Blume–Capel model on the stuffed honeycomb lattice, with J₁, J₁′, J₂′ and D

The infinite stuffed honeycomb lattice consists of the integer points (x, y), of type A where x − y is divisible by 3 and B elsewhere, with metric R² = x² + xy + y². Each site has a spin S = 0 or ±1, and H = Σ J SᵢSⱼ + Σ D Sᵢ², counting each pair once, with couplings labelled by symmetry class.

class | R² | example | pairs per site
1 | 1 | (0,0) to (1,0), A–B | 2
1′ | 1 | (1,0) to (0,1), B–B | 1
2′ | 3 | (0,0) to (1,1), A–A | 1

Bound the ground-state energy per site, E₀, for (J₁, J₁′, J₂′, D) = (8, −8, 7, 10), (8, 1, 9, 8), (−4, 3, 2, −1) and (6, 5, 5, 6).

With spatial averages Q = ⟨S²⟩ and C = ⟨SᵢSⱼ⟩, the energy per site is E = 2J₁C₁ + J₁′C₁′ + J₂′C₂′ + (1/3)DQ_A + (2/3)DQ_B. An inequality that holds in every state of a small cluster can be averaged over all the cluster's symmetry images. That makes it a linear constraint on these moments in any configuration, periodic or not. Below, a, b, c, … are the values on a cluster's sites, in order, and brackets give the classes of their pairs. Each step adds a constraint that the last optimum violates, and minimizes E again. The steps were picked from a wider search, with the final certificate known.

For (8, −8, 7, 10), E = (10/3)Q_A + (20/3)Q_B + 16C₁ − 8C₁′ + 7C₂′. Term by term, E ≥ −31 at the moments (Q_A, Q_B, C₁, C₁′, C₂′) = (0, 0, −1, 1, −1).
On the pair a (1,0), b (0,1) [types BB; in class 1′], the integer N = a−b has ⟨N⟩ = 0 and ⟨N²⟩ = 2Q_B − 2C₁′, so N(N−1) ≥ 0 gives L₁ = Q_B − C₁′ ≥ 0. It was −1 at the last optimum; now linear programming gives E ≥ −73/3 at (0, 1, −1, 1, −1).
On (0,0), (1,0) [types AB; in class 1], a² + ab ≥ 0 in all 3² states, so L₂ = Q_A + C₁ ≥ 0. It was −1; now E ≥ −21 at (1, 1, −1, 1, −1).
On the triangle a (0,0), b (1,0), c (1,1) [types ABA; ab, bc in class 1; ac in 2′], ab + ac + bc ≥ −1 in all 3³ states, so L₃ = 1 + 2C₁ + C₂′ ≥ 0. It was −2; now E ≥ −25/3 at (0, 1, 0, 1, −1).
On the sites of L₃, a² + c² + ab + 2ac + bc ≥ 0 in all 3³ states, so L₄ = Q_A + C₁ + C₂′ ≥ 0. It was −1; now E ≥ −23/3 at (1/2, 1, −1/2, 1, 0).
On the centred triangle a (2,−1), b (0,0), c (1,0), d (1,1) [types AABA], add these lines, whose means follow the arrows:
  a² + b² + d² → 3Q_A
  2c² → 2Q_B
  3(ac + bc + cd) → 9C₁
  2(ab + ad + bd) → 6C₂′
Over 3⁴ states the least sum is 0, so L₅ = 3Q_A + 2Q_B + 9C₁ + 6C₂′ ≥ 0. It was −1; now E ≥ −67/9 at (2/3, 1, −2/3, 1, 1/3).
The certificate is E + 67/9 = (56/9)L₁ + (8/3)L₂ + (17/3)L₃ + (2/9)L₅ + (16/9)(1 − C₁′), in which no term is negative. From above, a search of periodic cells suggests S = 0 at (0,0); S = +1 at (1,1), (2,2); otherwise S = −1, with periods (3,0), (0,3) (9-site √3×√3 cell). Per cell SᵢSⱼ sums to −12 over 18, 9 over 9 and 3 over 9 pairs, which matches the optimum, so E₀ = −67/9.
Relative to the ordering energy (a uniformly random configuration’s energy minus this one’s), 20/3 + 67/9 = 127/9, the gap went 167%, 120%, 96%, 6.3%, 1.6%, 0, and dropping one constraint reopens it to 44% (L₁), 13% (L₂), 13% (L₃) or 1.6% (L₅). For general couplings the multipliers are (6J₁ − 6J₂′ + 5D)/9 on L₁, (6J₁ − 6J₂′ + D)/6 on L₂, (6J₁ − 3J₂′ − D)/3 on L₃, (6J₂′ + D − 6J₁)/18 on L₅ and (6J₂′ − 6J₁ − 9J₁′ − 5D)/9 on (1 − C₁′). Varying J₁′ alone, the proof holds for J₁′ ≤ −56/9.

For (8, 1, 9, 8), E = (8/3)Q_A + (16/3)Q_B + 16C₁ + C₁′ + 9C₂′. With L₁ to L₅, E ≥ −16/3 at (1, 0, −1, −1, 1).
On the sites of L₂, b² + ab ≥ 0 in all 3² states, so L₆ = Q_B + C₁ ≥ 0. It was −1; now E ≥ −44/15 at (1, 3/5, −3/5, −1, 1/5).
On (0,0), (1,0), (0,1) [types ABB; ab, ac in 1; bc in 1′], b² + c² + ab + ac + 2bc ≥ 0 in all 3³ states, so L₇ = Q_B + C₁ + C₁′ ≥ 0. It was −1; now E ≥ −29/15 at (1, 3/5, −3/5, 0, 1/5).
On the centred triangle a (2,−1), b (0,0), c (1,0), d (1,1) [types AABA; ac, bc, cd in 1; ab, ad, bd in 2′], 2c² + ab + 2ac + ad + 2bc + bd + 2cd ≥ −1 in all 3⁴ states, so L₈ = 1 + 2Q_B + 6C₁ + 3C₂′ ≥ 0. It was −4/5; now E ≥ −4/3 at (1, 0, 1/3, −1/3, −1).
On the sites of L₁, a² + b² + 2ab ≥ 0 in all 3² states, so L₉ = Q_B + C₁′ ≥ 0. It was −1/3; now E ≥ −11/9 at (2/3, 0, 0, 0, −1/3).
The certificate is E + 11/9 = (8/9)L₅ + (2/3)L₇ + (11/9)L₈ + (1/3)L₉ + (1/9)Q_B. Take S = −1 at (0,0); S = +1 at (1,1); otherwise S = 0, with periods (3,0), (0,3) (9-site √3×√3 cell). Per cell SᵢSⱼ sums to 0 over 18, 0 over 9 and −3 over 9 pairs, which matches the optimum, so E₀ = −11/9.
Relative to the ordering energy, 16/3 + 11/9 = 59/9, the gap went 63%, 26%, 11%, 1.7%, 0, and dropping one constraint reopens it to 14% (L₅), 5.1% (L₇), 11% (L₈) or 1.7% (L₉). As C₂′ = −1/3 − 2L₇ + (1/3)L₈ + 2L₉ − (2/3)Q_B, any configuration within ε of E₀ has −1/3 − 6ε ≤ C₂′ ≤ −1/3 + 6ε.

For (−4, 3, 2, −1), E = −(1/3)Q_A − (2/3)Q_B − 8C₁ + 3C₁′ + 2C₂′. With L₁ to L₉, E ≥ −14 at (1, 1, 1, −1, −1).
On the sites of L₇, −ab − ac + bc ≥ −1 in all 3³ states, so L₁₀ = 1 − 2C₁ + C₁′ ≥ 0. It was −2; now E ≥ −8 at (1, 1, 1, 1, −1).
On the sites of L₃, −ab + ac − bc ≥ −1 in all 3³ states, so L₁₁ = 1 − 2C₁ + C₂′ ≥ 0. It was −2; now E ≥ −124/21 at (1, 1, 1/21, −19/21, −19/21).
On (2,−1), (0,0), (1,1) [types AAA; all pairs in class 2′], ab + ac + bc ≥ −1 in all 3³ states, so L₁₂ = 1 + 3C₂′ ≥ 0. It was −12/7; now E ≥ −16/3 at (1, 1, 1/3, −1/3, −1/3).
The certificate is E + 16/3 = 3L₁₀ + L₁₁ + (1/3)L₁₂ + (1/3)(1 − Q_A) + (2/3)(1 − Q_B). Take S = −1 where x − y ≡ 0, 1, 5 mod 6; otherwise S = +1 (6-site cell). Per cell SᵢSⱼ sums to 4 over 12, −2 over 6 and −2 over 6 pairs, which matches the optimum, so E₀ = −16/3.
Relative to the ordering energy, −2/3 + 16/3 = 14/3, the gap went 186%, 57%, 12%, 0, and dropping one constraint reopens it to 100% (L₁₀), 29% (L₁₁) or 12% (L₁₂). The simpler choice of S = −1 everywhere has moments (1, 1, 1, 1, 1), so the certificate's nonzero term is L₁₂ = 4, and it lies (1/3)·4 = 4/3 above the lower bound.

For (6, 5, 5, 6), E = 2Q_A + 4Q_B + 12C₁ + 5C₁′ + 5C₂′. With L₁ to L₁₂, E ≥ −3 at (1, 1, −1/3, −2/3, −1/3).
On the sites of L₇, ab + ac + bc ≥ −1 in all 3³ states, so L₁₃ = 1 + 2C₁ + C₁′ ≥ 0. It was −1/3; now E ≥ −5/2 at (11/24, 7/8, −1/8, −3/4, −1/3).
On a (1,−1), b (2,−1), c (0,0), d (1,0), e (2,0), f (−1,1), g (0,1), k (1,1), l (−1,2), m (0,2) [types BAABBBBAAB], add:
  2(b² + c² + k² + l²) → 8Q_A
  6(d² + g²) + a² + e² + f² + m² → 16Q_B
  6(bd + gl) + 4(cd + cg + dk + gk) + 3(ab + be + fl + lm) + 2(ac + cf + ek + km) → 48C₁
  4(ad + de + dg + fg + gm) → 20C₁′
  4ck + 3(bc + bk + cl + kl) → 16C₂′
Over 3¹⁰ states the least sum is −4, so L₁₄ = 1 + 2Q_A + 4Q_B + 12C₁ + 5C₁′ + 4C₂′ ≥ 0. It was −7/6; now E ≥ −4/3 at (5/18, 8/9, 1/18, −8/9, −1/3).
The certificate is E + 4/3 = (1/3)L₁₂ + L₁₄. Take S = −1 where x + y ≡ 0 mod 2; otherwise S = +1 (6-site cell). Per cell SᵢSⱼ sums to −4 over 12, −2 over 6 and −2 over 6 pairs, and the moments are (1, 1, −1/3, −1/3, −1/3), so E₀ = −4/3.
Relative to the ordering energy, 4 + 4/3 = 16/3, the gap went 31%, 22%, 0, and dropping one constraint reopens it to 11% (L₁₂) or 22% (L₁₄). The simpler choice of S = −1 where x − y ≡ 1 mod 3; S = +1 for 2; otherwise S = 0 (3-site cell) has moments (0, 1, 0, −1, 0), so the certificate's nonzero term is L₁₂ = 1, and it lies (1/3)·1 = 1/3 above the lower bound.

The searches whose results were kept took 0.7 s.